Raising a 2-RDM bound without knowing the answer: 10 electrons in 8 orbitals of the cation N[C+]=O

The cation CH₂NO⁺ (SMILES N[C+]=O). It lies in the yz plane. Bond lengths in Å: N–C 1.25; C–O 1.12. We keep 10 electrons in 8 atom-centred combinations of RHF/cc-pVDZ orbitals, and freeze the other 12. They are 1 = sp(C→O), 2 = sp(O→C), 3 = sp(O), 4 = px(C), 5 = px(O), 6 = py(C), 7 = py(O), 8 = px(N).

H = Σ h_pq E_pq + ½ Σ (pq|rs)(E_pq E_rs − δ_qr E_ps), where E_pq = a_p†a_q + b_p†b_q, and a and b annihilate up and down electrons. Our bounds are for this finite model, defined by these rounded integrals, with h_pq = h_qp, (pq|rs) = (qp|rs) = (rs|pq) and all others zero. Repulsion integrals under 5 were replaced by their mean field. All energies are in millihartree.
h11 = −5120, h22 = −6887, h33 = −6057, h44 = −4540, h55 = −6061, h66 = −4501, h77 = −6051, h88 = −3320, h12 = −895, h13 = −18, h23 = −245, h45 = −180, h48 = −68, h58 = −30, h67 = −175
(11|11) = 793, (11|22) = 653, (11|33) = 441, (11|44) = 649, (11|55) = 510, (11|66) = 645, (11|77) = 507, (11|88) = 313, (22|22) = 1190, (22|33) = 726, (22|44) = 480, (22|55) = 868, (22|66) = 481, (22|77) = 867, (22|88) = 245, (33|33) = 909, (33|44) = 346, (33|55) = 765, (33|66) = 346, (33|77) = 765, (33|88) = 199, (44|44) = 676, (44|55) = 404, (44|66) = 596, (44|77) = 393, (44|88) = 367, (55|55) = 848, (55|66) = 395, (55|77) = 762, (55|88) = 222, (66|66) = 657, (66|77) = 404, (66|88) = 366, (77|77) = 847, (77|88) = 224, (88|88) = 712
(12|12) = 21, (13|13) = 31, (14|14) = 93, (15|15) = 10, (16|16) = 97, (17|17) = 9, (23|23) = 21, (25|25) = 111, (27|27) = 110, (34|34) = 5, (35|35) = 107, (36|36) = 5, (37|37) = 107, (45|45) = 7, (46|46) = 34, (48|48) = 6, (57|57) = 43, (67|67) = 7
(11|12) = 50, (11|13) = −87, (11|45) = 15, (11|48) = −22, (11|67) = 14, (22|12) = 17, (22|13) = −21, (22|23) = 20, (22|45) = 7, (22|48) = −20, (22|58) = 9, (22|67) = 5, (33|12) = −22, (33|13) = 63, (33|23) = −11, (33|45) = −17, (33|48) = −12, (33|58) = 13, (33|67) = −20, (44|12) = 22, (44|13) = −70, (44|23) = 9, (44|48) = −8, (44|58) = −5, (55|13) = 18, (55|23) = 32, (55|45) = −5, (55|48) = −15, (55|58) = 11, (55|67) = −6, (66|12) = 23, (66|13) = −69, (66|23) = 9, (66|48) = −9, (77|13) = 18, (77|23) = 32, (77|45) = −5, (77|48) = −14, (77|58) = 10, (77|67) = −8, (88|13) = −26, (88|23) = 5, (88|45) = −11, (88|58) = 12, (88|67) = −15
(12|13) = −15, (12|45) = 8, (12|67) = 8, (13|23) = −7, (13|45) = −5, (13|67) = −5, (14|15) = 19, (14|18) = −13, (14|24) = 5, (14|25) = 31, (14|34) = −18, (14|35) = 15, (15|25) = 10, (15|35) = 13, (16|17) = 18, (16|26) = 6, (16|27) = 31, (16|36) = −19, (16|37) = 16, (17|27) = 10, (17|37) = 13, (18|25) = −5, (24|25) = 7, (25|34) = −9, (25|35) = 64, (26|27) = 7, (27|36) = −9, (27|37) = 64, (34|35) = −12, (36|37) = −13, (45|67) = 5, (46|57) = 5

We want a good lower bound on the energy E of the lowest singlet, and will compare with a trial state only at the end. The variational 2-RDM (two-electron reduced density matrix) lower bound, or bootstrap, is a semidefinite program. Its unknowns are the one- and two-body moments (expectation values), and it minimizes ⟨H⟩ under conditions that the true state meets. The moments that it finds, the minimizer, need not be those of any state. They can be taken real, and averaged over spin rotations and the changes of orbitals' signs that leave H unchanged. We start with the sum rules ⟨N⟩ = 10, ⟨E_pq N⟩ = 10⟨E_pq⟩ and ⟨S²⟩ = 0, and with ⟨O†O⟩ ≥ 0 for every O that removes two electrons (the P condition), adds two (Q) or moves one (G). At each step we try further conditions, going on to larger ones, up to a limit, if none gains much. We shortlist them by their results, and from that list keep the cheapest that gains at least nine tenths as much as the best.

For orbital 1, say, α1 = a1†a1, β1 = b1†b1, α1′ = 1 − α1, n1 = E11, m1 = 2 − n1, q1 = n1 − 1, S1 is its spin, and z1 and s1 project on zero and single occupation. Numbers are computed in floating point unless they are called proved. Proved bounds are rounded outwards. Unproved energies and gains can be off by 1 in their last digit, as we round them so that they add up. Working uses the printed numbers, an expectation value given without working uses the unrounded moments, and a 0 may be a small number rounded.

Step 1. P, Q and G give −33890.556. We show a few of the moments, rounded, in units of 10⁻⁴.
moment | meaning | minimizer
q5 | excess electrons in px(O) | 5350
m8 | holes in px(N) | 3561
q7 | excess electrons in py(O) | 3223
q1q2 | excess electrons in sp(C→O) times excess electrons in sp(O→C) | −4749
q6q7 | excess electrons in py(C) times excess electrons in py(O) | −4518
q4q5 | excess electrons in px(C) times excess electrons in px(O) | −3446
S6·S7 | spin correlation of py(C) and py(O) | −4027
S1·S2 | spin correlation of sp(C→O) and sp(O→C) | −3892
S4·S5 | spin correlation of px(C) and px(O) | −2285
E21 | an electron from sp(C→O) to sp(O→C) | 9611
E12E76 | electrons from sp(O→C) to sp(C→O) and from py(C) to py(O) | 9445
E76 | an electron from py(C) to py(O) | 8861

Erdahl's T1 condition is ⟨O†O + OO†⟩ ≥ 0 for any sum O of products of three annihilators. The three-body terms cancel. T2 is like T1, but for products of a creator followed by two annihilators. The negative eigenvalues of the whole T1 matrix, over spin orbitals, add up to −1109 in those units, with most weight on products of the orbitals 468 (11%), 458 (7%), 478 (4%) and 445 (4%). Those of T2 add up to −6850, led by 5†68 (2%), 8†45 (2%), 7†48 (2%) and 5†78 (2%).

To find the numbered tests, we scan thousands of simple inequalities at the minimizer, and pick a few that it breaks, favouring short ones with a large estimated gain.

(1) X = m8 − q4 − q5, or 4 less the electrons in px(C), px(O) and px(N), takes integer values, so X² ≥ X.
⟨X⟩ = ⟨m8 − q4 − q5⟩ = 3561 − (−1869) − 5350 = 80
⟨X²⟩ = ⟨2 + m8 − s4 − s5 + 2 z8 + 2 q4q5 − 2 q4m8 − 2 q5m8⟩ = 20000 + 3561 − 5434 − 4063 + 2(94) + 2(−3446) − 2(1145) − 2(2516) = 38
⟨½X(X − 1)⟩ = ½(38) − ½(80) = −21, which is impossible.

(2) X = α4 + α5 − α8′ takes integer values, so X(X − 1) ≥ 0.
⟨½X(X − 1)⟩ = ⟨α8′ + α4α5 − α4α8′ − α5α8′⟩ = 1781 + 1747 − 1774 − 1764 = −10, which is impossible.

Braces limit O to some orbitals. Three sets in braces give the orbitals for each of O's three factors. Doublet or quartet limits O to that spin. We can ask that a few orbitals have a positive reduced density matrix, with only the electron numbers and spins that the other orbitals can complete. Its higher moments are new unknowns, shared with any other condition on those orbitals.
A condition's cost is its number of Lagrange multipliers: one for an equation or inequality, and r(r + 1)/2 for each spin block with r rows, which makes 6304 for P, Q and G. Its least eigenvalue is that of its matrix at the current minimizer, in the moments' units, with a row for each distinct product of operators. Its gain is the rise in the bound when we add it and solve again. A density matrix has a row for each allowed state. Higher moments are chosen to make the least eigenvalue as large as possible, even where kept conditions share them.
To search for good orbitals for a type of condition, we estimate the gains of many choices, solve with up to three of the most promising, and list the best. Other candidates may just take the orbitals of a numbered test. In all we solve with 9 conditions, and list 7.
condition | cost | least eigenvalue | gain
(1) for every choice of orbitals | 56 | – | 0.043
T2 on {4,5,8}†{5}{4,8} | 99 | −15 | 0.092
density matrix of {4,5,8} | 105 | −3.2 | 0.478
doublet T2 on {6,7}†{4,5,8}{4,5,8} | 171 | −35 | 0.533
density matrices of {1,2,3} and {4,5,8} | 210 | −3.2 | 0.701
T1 on {3,4,5,8} | 220 | −27 | 0.191
quartet T2 on {4,5,6,8} | 300 | −16 | 0.192
We keep the density matrices of {1,2,3} and {4,5,8}, and the bound rises to −33889.855.

Step 2. The unit is now 10⁻⁵. From here on we mostly pick moments that have changed a lot, or that a test below depends on.
moment | meaning | last minimizer | minimizer
q2m8 | excess electrons in sp(O→C) times holes in px(N) | 7222 | 6998
q4m8 | excess electrons in px(C) times holes in px(N) | 11448 | 11789
S4·S8 | spin correlation of px(C) and px(N) | −17913 | −17336
S7·S8 | spin correlation of py(O) and px(N) | 286 | 131
E41² | a pair from sp(C→O) to px(C) | −1632 | −2222

The negative eigenvalues of T1 add up to −10228, led by 468 (9%), 124 (5%), 668 (4%) and 157 (4%). Those of T2 add up to −64641, led by 7†68 (2%), 5†68 (1%), 7†48 (1%) and 8†12 (1%).

(3) X = α1 + α2 + α8′ − 1 takes integer values, so X(X − 1) ≥ 0.
⟨½X(X − 1)⟩ = ⟨1 − α1 − α2 − α8′ + α1α2 + α1α8′ + α2α8′⟩ = 100000 − 39846 − 60354 − 17536 + 254 + 7010 + 10428 = −44, which is impossible.

(4) This tests the amplitude for moving two electrons from sp(C→O) and sp(O→C) to px(C) and px(O) with the T1 operators u = a4a5a8 and v = a1a2a8, writing (u,v) for ⟨u†v + vu†⟩.
(u,u) = ⟨α4α5α8 + α4′α5′α8′⟩ = ⟨α8′ + α4α5 − α4α8′ − α5α8′⟩ = 0
(v,v) = ⟨α1α2α8 + α1′α2′α8′⟩ = ⟨α8′ + α1α2 − α1α8′ − α2α8′⟩ = 352
(u,v) = ⟨a4†a5†a2a1⟩ = −73
For O = 5u + v, (O,O) = 25(0) + 352 + 10(−73) = −378, which is impossible.

We solve with 13 conditions, and list 9.
condition | cost | least eigenvalue | gain
T1 on {8}{1,4}{2,5} | 46 | −14 | 0.028
density matrix of {1,2,8} | 105 | −9.9 | 0.180
(3) for every choice of orbitals | 168 | – | 0.035
doublet T2 on {6,7}†{4,5,8}{4,5,8} | 171 | −335 | 0.419
T2 on {6,7}†{4,5,8}{4,5,8} | 192 | −335 | 0.420
T1 on {4,6,7,8} | 220 | −357 | 0.084
quartet T2 on {4,6,7,8} | 300 | −301 | 0.143
density matrices of {1,2,7}, {1,2,8}, {2,4,8} and {4,7,8} | 420 | −9.9 | 0.283
doublet T2 on {4,5,8}†{6,7}{4,5,8} | 666 | −285 | 0.336
We keep doublet T2 on {6,7}†{4,5,8}{4,5,8}, and the bound rises to −33889.436.

Step 3.
moment | meaning | last minimizer | minimizer
q2m8 | excess electrons in sp(O→C) times holes in px(N) | 6998 | 6797
S2·S4 | spin correlation of sp(O→C) and px(C) | −1362 | −1286
S4·S6 | spin correlation of px(C) and py(C) | 1724 | 1234
S4·S7 | spin correlation of px(C) and py(O) | −1792 | −1357
E21 | an electron from sp(C→O) to sp(O→C) | 96098 | 96109

The negative eigenvalues of T1 add up to −7561, led by 468 (8%), 124 (6%), 126 (5%) and 125 (4%). Those of T2 add up to −50397, led by 8†12 (2%), 7†68 (1%), 8†48 (1%) and 8†24 (1%).

(5) This tests the amplitude for moving an electron from px(N) to px(C) with the T1 operators u = a1a2b4, v = a1a2b8, w = a1a3b4 and x = b1a2a4.
(u,u) = ⟨α1α2β4 + α1′α2′β4′⟩ = ⟨1 − α1 − α2 − β4 + α1α2 + α1β4 + α2β4⟩ = 73
(v,v) = ⟨α1α2β8 + α1′α2′β8′⟩ = ⟨β8′ + α1α2 − α1β8′ − α2β8′⟩ = 307
(w,w) = ⟨α1α3β4 + α1′α3′β4′⟩ = ⟨α3′ − α1α3′ + α1β4 − α3′β4⟩ = 14747
(x,x) = ⟨β1α2α4 + β1′α2′α4′⟩ = ⟨1 − β1 − α2 − α4 + β1α2 + β1α4 + α2α4⟩ = 25134
(u,v) = ⟨−b4†b8 + b4†b8α1 + b4†b8α2⟩ = 147
(u,w) = ⟨−a2†a3 + a2†a3α1 + a2†a3β4⟩ = −498
(u,x) = ⟨−a1†b4†b1a4⟩ = 895
(v,w) = ⟨a2†b8†b4a3⟩ = 387
(v,x) = ⟨−a4†b1†b8a1⟩ = −150
(w,x) = 0
For O = 20u − 9v + w − x, (O,O) = 400(73) + 81(307) + 14747 + 25134 − 360(147) + 40(−498) − 40(895) − 18(387) + 18(−150) − 2(0) = −24358, which is impossible.

(6) X = α1 + α2 + α8′ − α3′ − 1 takes integer values, so X(X − 1) ≥ 0.
⟨½X(X − 1)⟩ = ⟨1 − α1 − α2 + 2 α3′ − α8′ + α1α2 − α1α3′ + α1α8′ − α2α3′ + α2α8′ − α3′α8′⟩ = 100000 − 39844 − 60345 + 2(269) − 17480 + 250 − 200 + 6985 − 221 + 10366 − 75 = −26, which is impossible.

We solve with 12 conditions, and list 8.
condition | cost | least eigenvalue | gain
(5) with any coefficients | 10 | −53 | 0.035
T1 on {1}{2,3}{4,8} | 46 | −142 | 0.115
T1 on {1,2,4,8} | 220 | −92 | 0.052
density matrices of {1,2,4}, {1,2,5}, {1,2,7} and {1,2,8} | 420 | −11 | 0.356
density matrix of {1,2,3,8} | 902 | −4.2 | 0.894
doublet T2 on {1,2,3,4}†{4,8}{1,4,5,8} | 1176 | −244 | 0.634
quartet T2 on {1,2,3,4,8} | 1275 | −214 | 0.403
T2 on {1,2,3,4}†{4,8}{1,4,5,8} | 1386 | −244 | 0.636
We keep the density matrix of {1,2,3,8}, and the bound rises to −33888.542.

Step 4. The unit is now 10⁻⁴.
moment | meaning | last minimizer | minimizer
S2·S5 | spin correlation of sp(O→C) and px(O) | 109 | 124
S4·S6 | spin correlation of px(C) and py(C) | 123 | 111
S6·S8 | spin correlation of py(C) and px(N) | −23 | −11
E54 | an electron from px(C) to px(O) | 7026 | 7037
E76 | an electron from py(C) to py(O) | 8868 | 8878

The negative eigenvalues of T1 add up to −718, led by 468 (8%), 668 (5%), 124 (5%) and 125 (4%). Those of T2 add up to −4224, led by 7†68 (2%), 6†15 (1%), 6†47 (1%) and 6†67 (1%).

We solve with 10 conditions, and list 6.
condition | cost | least eigenvalue | gain
doublet T2 on {4,5,8}†{4,8}{6,7} | 300 | −13 | 0.046
T2 on {4,5,8}†{6,7}{4,5,8} | 837 | −16 | 0.143
T1 on {4,5,6,7,8} | 875 | −30 | 0.359
quartet T2 on {4,5,6,7,8} | 1275 | −25 | 0.349
T2 on {1,2,3,4}†{4,8}{1,4,5,8} | 1386 | −17 | 0.276
density matrices of {1,2,6,7} and {4,6,7,8} | 1804 | −1.4 | 0.993
We keep the density matrices of {1,2,6,7} and {4,6,7,8}, and the bound rises to −33887.549.

Step 5.
moment | meaning | last minimizer | minimizer
S1·S7 | spin correlation of sp(C→O) and py(O) | −209 | −181
S2·S4 | spin correlation of sp(O→C) and px(C) | −140 | −166
S4·S6 | spin correlation of px(C) and py(C) | 111 | 138
E21 | an electron from sp(C→O) to sp(O→C) | 9608 | 9612
E76 | an electron from py(C) to py(O) | 8878 | 8895

The negative eigenvalues of T1 add up to −367, led by 468 (7%), 124 (5%), 125 (5%) and 667 (4%). Those of T2 add up to −2426, led by 4†15 (2%), 1†46 (2%), 6†15 (1%) and 5†24 (1%).

We solve with 19 conditions, and list 11.
condition | cost | least eigenvalue | gain
quartet T2 on {2,3,4,8} | 300 | −1.5 | 0.005
density matrices of {1,2,4}, {1,2,5}, {1,3,4} and {1,4,8} | 420 | −0.36 | 0.069
doublet T2 on {4,5,8}†{1,2}{4,5,8} | 666 | −9.1 | 0.087
T1 on {4,5,6,7,8} | 875 | −12 | 0.150
density matrix of {1,2,4,8} | 902 | −0.27 | 0.192
T1 on {1,2,3,4,5,8} | 2695 | −10 | 0.271
quartet T2 on {1,2,3,4,5,8} | 4095 | −9.2 | 0.430
T2 on {1,2,3,4,8}†{2,4,5}{1,4,5,8} | 6085 | −10 | 0.293
T1 on {1,2,4,5,6,7,8} | 6958 | −14 | 0.464
quartet T2 on {1,2,3,4,5,6,7,8}†{1,4,5,6,7,8}{2,4,5,6,7,8} | 14196 | −16 | 1.053
doublet T2 on {1,2,4,5,6,7,8}†{4,5,6,7,8}{4,5,6,7,8} | 15400 | −22 | 0.422
We keep quartet T2 on {1,2,3,4,5,6,7,8}†{1,4,5,6,7,8}{2,4,5,6,7,8}, and the bound rises to −33886.496.

Step 6.
moment | meaning | last minimizer | minimizer
S1·S4 | spin correlation of sp(C→O) and px(C) | 159 | 125
S1·S5 | spin correlation of sp(C→O) and px(O) | −148 | −116
S2·S4 | spin correlation of sp(O→C) and px(C) | −166 | −130
E21 | an electron from sp(C→O) to sp(O→C) | 9612 | 9617
E52E14 | electrons from sp(O→C) to px(O) and from px(C) to sp(C→O) | −3493 | −3542

The negative eigenvalues of T1 add up to −94, led by 468 (13%), 346 (9%), 124 (6%) and 112 (5%). Those of T2 add up to −691, led by 3†48 (2%), 6†67 (2%), 3†67 (1%) and 4†15 (1%).

We solve with 8 conditions, and list 7.
condition | cost | least eigenvalue | gain
density matrices of {1,2,4}, {1,2,5}, {1,3,4} and {1,3,5} | 420 | 0.07 | 0.004
doublet T2 on {2,3,4,5,8}†{1,2,4}{1,2,3,4,8} | 5565 | −4.4 | 0.065
T1 on {1,2,4,5,6,7,8} | 6958 | −4.3 | 0.096
quartet T2 on {1,2,3,4,5,6,7} | 10878 | −2.9 | 0.136
all of T1 | 15792 | −4.9 | 0.400
T2 on {2,3,4,5,6,7,8}†{1,6,7}{1,2,3,4,5,6,7,8} | 45402 | −9.8 | 0.580
doublet T2 on {1,2,3,4,5,6,7,8}†{1,2,5,8}{2,3,4,5,6,8} | 48828 | −10 | 0.579
We keep T2 on {2,3,4,5,6,7,8}†{1,6,7}{1,2,3,4,5,6,7,8}, and the bound rises to −33885.916.

We stop here, at our limit of six steps.

How much is still missing? The bound has risen by 4.640, while the sum of T2's negative eigenvalues, in units of 10⁻⁴, has gone from −6850 to −470. But that sum can't see what T2 itself misses, so a small one doesn't mean a small gap. To know, we need an upper bound.
A configuration lists the number of electrons in each orbital. The upper bound comes from a trial state, here the lowest singlet eigenvector, at −33882.715. Its main configurations, with their weights rounded down, are 11202112 10.4%, 11211022 8.1%, 11212111 7.2%, 11211112 6.9%, 02202112 6.3%, 02211112 6.1%. So the gap was 7.841 and is now 3.201, with 59% of it closed.

T2′ extends T2 by letting each of its two squares add its own single annihilators, on any of the same orbitals, to O.
These six additions cost 62685. Leaving out each addition in turn would lose 0.000, 0.000, 0.174, 0.370, 0.506 and 0.580. So the density matrices of {1,2,3} and {4,5,8}, for one, could now be dropped. For comparison, P, Q and G would leave 4.647 with all of T1 at a cost of 15792, or 0.388 with all of T2′ at a cost of 164856.

For the conditions that we kept, the Lagrange multipliers write H as a constant plus terms with nonnegative expectation values (a sum-of-squares certificate, too long to print). Rounding them and the trial state, checking in exact arithmetic and rounding the result outwards proves −33885.917 ≤ E ≤ −33882.715.
Evaluating the certificate in the trial state shows where the remaining gap is, rounded so as to add up: 0.095 in P, 0.218 in Q, 1.077 in G, 0.001 in the density matrices of {1,2,3} and {4,5,8}, 0.077 in the density matrix of {1,2,3,8}, 0.342 in the density matrices of {1,2,6,7} and {4,6,7,8}, 0.733 in quartet T2 on {1,2,3,4,5,6,7,8}†{1,4,5,6,7,8}{2,4,5,6,7,8} and 0.658 in T2 on {2,3,4,5,6,7,8}†{1,6,7}{1,2,3,4,5,6,7,8}. The other condition has under 0.001.